Building Bazley's bound for ¹Σ⁺, ³Σ⁺ and ³Π in Li₃H⁸⁺ (line with spacings R, 3R/2 and R, R = 1 bohr)

Two electrons move in the continuum around fixed nuclei: Li(1), Li(2), H and Li(3) lie on a line in that order, with spacings R, 3R/2 and R, where R = 1. In atomic units Ĥ = h₁ + h₂ + 1/r₁₂, with h = −∇²/2 − 3/r_Li(1) − 3/r_Li(2) − 1/r_H − 3/r_Li(3). Energies omit the nuclear repulsion, 3/1 + 9/1 + 3/1.5 + 3/2.5 + 9/2.5 + 9/3.5 ≈ 21.371. The point group is C∞v, of whose rotations about the z axis only multiples of 45° are used to sort the states. In each of the sectors ¹Σ⁺ (totally symmetric), ³Σ⁺ and ³Π (transforming like x), the levels are E₀ ≤ E₁ ≤ …, with each multiplet counted once. Which configurations carry the lower bound on E₀?

Bounds are rounded outwards (lower ones down, upper ones up), and M's diagonal is rounded up with a margin. Gaps and percentages come from the printed numbers.

The states of h below −2.23 are counted by the eigenvalues above 1 of its Birman–Schwinger kernel. Expanding that in 2024 Sturmians, with a bound on the rest, shows that eigenvalue number 29 is at most 0.985, so there are only 28: 10×σ + 6×π + 2×δ + φ. Gaussian orbitals |i⟩ approximate those, and 3×σ + 3×π more, marked °, allow for correlation. Bounds on their residuals prove h ≥ Σ eᵢ|i⟩⟨i| − 2.23(1 − P), where P projects on all 37. These are the main ones used below, with their radius about the centre of charge, their mean inverse distance from each kind of centre (which shows where they sit) and their e:

orbital | √⟨r²⟩ | ⟨1/r_Li(1)⟩ | ⟨1/r_Li(2)⟩ | ⟨1/r_H⟩ | ⟨1/r_Li(3)⟩ | e
1σ | 1.14 | 1.75 | 2.42 | 0.56 | 0.36 | −9.795
2σ | 1.43 | 2.35 | 1.76 | 0.56 | 0.40 | −7.904
3σ | 1.87 | 0.36 | 0.48 | 1.11 | 2.83 | −7.645
4σ | 1.27 | 0.53 | 0.89 | 1.45 | 0.97 | −5.366
1π | 1.4 | 0.89 | 1.05 | 0.55 | 0.37 | −5.011
5σ | 1.8 | 0.76 | 0.82 | 0.61 | 0.42 | −4.096
2π | 1.8 | 0.50 | 0.57 | 0.79 | 0.70 | −4.055
6σ | 2.1 | 0.87 | 0.84 | 0.55 | 0.45 | −3.588
7σ | 2.4 | 0.50 | 0.49 | 0.76 | 0.73 | −3.391
3π | 2.1 | 0.62 | 0.63 | 0.58 | 0.60 | −3.381
4π | 2.5 | 0.49 | 0.58 | 0.42 | 0.36 | −2.888
11σ° | 2.1 | 1.25 | 1.12 | 0.54 | 0.42 | −1.954
8π° | 2.0 | 0.71 | 1.16 | 0.58 | 0.54 | −1.473

Without repulsion a configuration has its bare energy, the sum of its e. A state with an electron outside P is only known to lie above −9.795 − 2.23 = −12.025, a ceiling on every bound from these orbitals. Bazley's projection restores part of the repulsion: by Cauchy–Schwarz, 1/r₁₂ is at least the operator that is (Q r₁₂ Q)⁻¹ on a set Q of configurations and 0 elsewhere, so that replacement lowers every level. A bound is set either by an eigenvalue of the matrix inside Q or by something left outside. Q starts from the lowest configuration. Each later step adds the lowest one outside if that holds the bound down, and otherwise the one that gains most at that step. The first few give a certificate: with their bare energies D on a diagonal and a rounded matrix M ≥ Q r₁₂ Q, completing squares in D + M⁻¹ − x leaves as many negative ones as there are eigenvalues below x. That is done with the exact M⁻¹ and shown rounded, without terms under 0.0005, and rounding M and x can leave it a little below the table's row for the same configurations. The conclusions use each table's last row, and not these short certificates.

¹Σ⁺ has 13·14/2 (σ⊗σ) + 9·10/2 (π⊗π) + 2·3/2 (δ⊗δ) + 1·2/2 (φ⊗φ) = 140 configurations. From above, 256 correlated Gaussians give −18.0670, which leaves 1.5230 to recover from bare (1σ)².

added to Q | its bare energy | bound set by | E₀ ≥ | recovered
(1σ)² | −9.795 − 9.795 = −19.590 | Q's matrix | −18.372 | 80.0%
(2σ)² | −7.904 − 7.904 = −15.808 | Q's matrix | −18.321 | 83.3%
1σ 5σ | −9.795 − 4.096 = −13.891 | Q's matrix | −18.304 | 84.4%
1σ 4σ | −9.795 − 5.366 = −15.161 | Q's matrix | −18.290 | 85.4%
1σ 11σ° | −9.795 − 1.954 = −11.749 | Q's matrix | −18.281 | 85.9%
1σ 6σ | −9.795 − 3.588 = −13.383 | Q's matrix | −18.270 | 86.7%
(1π)² | −5.011 − 5.011 = −10.022 | Q's matrix | −18.264 | 87.1%
all 140 |  | Q's matrix | −18.184 | 92.3%

For the first three, with x = −18.306:

rows of M | rows of M⁻¹, to four decimals | diagonal of D + M⁻¹ − x
0.822  −0.224  −0.137 | 1.3080  0.2682  0.1100 | 0.0240
−0.224  1.101  −0.021 | 0.2682  0.9635  0.0339 | 3.4615
−0.137  −0.021  1.680 | 0.1100  0.0339  0.6046 | 5.0196

The quadratic form is about 5.020(v₃ + 0.022v₁ + 0.007v₂)² + 3.461(v₂ + 0.077v₁)² + 0.0009v₁². Outside Q nothing is below 1σ 2σ at −17.699, so E₀ ≥ −18.306, against the table's −18.304.

³Σ⁺ has 13·12/2 (σ⊗σ) + 9·8/2 (π⊗π) + 2·1/2 (δ⊗δ) = 115 configurations. From above, 256 correlated Gaussians give −17.0639, which leaves 0.6351 to recover from bare 1σ 2σ.

added to Q | its bare energy | bound set by | E₀ ≥ | recovered
1σ 2σ | −9.795 − 7.904 = −17.699 | 1σ 3σ | −17.440 | 40.8%
1σ 3σ | −9.795 − 7.645 = −17.440 | Q's matrix | −17.098 | 94.6%
2σ 3σ | −7.904 − 7.645 = −15.549 | Q's matrix | −17.090 | 95.9%
1σ 4σ | −9.795 − 5.366 = −15.161 | Q's matrix | −17.087 | 96.4%
1σ 7σ | −9.795 − 3.391 = −13.186 | Q's matrix | −17.086 | 96.5%
2σ 4σ | −7.904 − 5.366 = −13.270 | Q's matrix | −17.085 | 96.7%
3σ 4σ | −7.645 − 5.366 = −13.011 | Q's matrix | −17.085 | 96.7%
all 115 |  | Q's matrix | −17.082 | 97.2%

For the first three, with x = −17.091:

rows of M | rows of M⁻¹, to four decimals | diagonal of D + M⁻¹ − x
1.222  −0.266  0.104 | 0.8368  0.0779  −0.0173 | 0.2288
−0.266  2.758  −0.445 | 0.0779  0.3787  0.0530 | 0.0297
0.104  −0.445  3.025 | −0.0173  0.0530  0.3390 | 1.8810

The quadratic form is about 1.881(v₃ − 0.009v₁ + 0.028v₂)² + 0.229(v₁ + 0.343v₂)² + 0.0013v₂². Outside Q nothing is below 1σ 4σ at −15.161, so E₀ ≥ −17.091, against the table's −17.090. Ignoring everything outside Q, 1σ 2σ alone, with its own ⟨r₁₂⟩, would give the false −17.699 + 1/1.221 ≈ −16.880.

³Π has 13·9 (σ⊗π) + 9·2 (π⊗δ) + 2·1 (δ⊗φ) = 137 configurations. From above, 256 correlated Gaussians give −13.9536, which leaves 0.8524 to recover from bare 1σ 1π.

added to Q | its bare energy | bound set by | E₀ ≥ | recovered
1σ 1π | −9.795 − 5.011 = −14.806 | Q's matrix | −14.059 | 87.6%
1σ 4π | −9.795 − 2.888 = −12.683 | Q's matrix | −14.045 | 89.3%
1σ 8π° | −9.795 − 1.473 = −11.268 | Q's matrix | −14.038 | 90.1%
1π 5σ | −5.011 − 4.096 = −9.107 | Q's matrix | −14.032 | 90.8%
2σ 2π | −7.904 − 4.055 = −11.959 | Q's matrix | −14.028 | 91.3%
2σ 3π | −7.904 − 3.381 = −11.285 | Q's matrix | −14.024 | 91.7%
1σ 2π | −9.795 − 4.055 = −13.850 | Q's matrix | −14.020 | 92.2%
all 137 |  | Q's matrix | −13.988 | 96.0%

For the first three, with x = −14.039:

rows of M | rows of M⁻¹, to four decimals | diagonal of D + M⁻¹ − x
1.339  −0.272  −0.116 | 0.7755  0.1073  0.0790 | 0.0085
−0.272  2.381  −0.563 | 0.1073  0.4664  0.1445 | 1.8224
−0.116  −0.563  1.903 | 0.0790  0.1445  0.5731 | 3.3441

The quadratic form is about 3.344(v₃ + 0.024v₁ + 0.043v₂)² + 1.816(v₂ + 0.057v₁)² + 0.0007v₁². Outside Q nothing is below 1σ 2π at −13.850, so E₀ ≥ −14.039, against the table's −14.038.

Taking out of the full Q every configuration with an orbital of one symmetry lowers the bounds by:

orbitals | ¹Σ⁺ | ³Σ⁺ | ³Π
σ | 1.406 (to bare (1σ)²) | 0.617 (to bare 1σ 2σ) | 0.818 (to bare 1σ 1π)
π | 0.032 | 0.001 | 0.818 (to bare 1σ 1π)
δ | under 0.001 | under 0.001 | 0.004
φ | under 0.001 | unused | under 0.001

The full bounds took 41 s. In the vector that attains each (uncertified), the slack comes from the projected repulsion and from replacing h by e. Those two parts reach from the unrounded bound up to that vector's own true energy, and so need not add up to the gap to the Gaussians' upper bound. That gap is also given relative to the ionization energy (the ion's ground energy, from a separate trial function, less this level's upper bound: −9.781 + 18.067 = 8.286 for ¹Σ⁺, −9.781 + 17.063 = 7.282 for ³Σ⁺, −9.781 + 13.953 = 4.172 for ³Π).

sector | leading weights | true − projected repulsion | ⟨h₁ + h₂⟩ − bare | gap
¹Σ⁺ | (1σ)² 0.982, (2σ)² 0.0095, 1σ 2σ 0.0026 | 1.4382 − 1.3344 = 0.1038 | 0.0288 | 0.1170 (1.4%)
³Σ⁺ | 1σ 3σ 0.906, 1σ 2σ 0.092, 2σ 3σ 0.0010 | 0.3798 − 0.3786 = 0.0012 | 0.0174 | 0.0181 (0.25%)
³Π | 1σ 1π 0.973, 1σ 2π 0.018, 1σ 4π 0.0046 | 0.7960 − 0.7781 = 0.0179 | 0.0186 | 0.0344 (0.82%)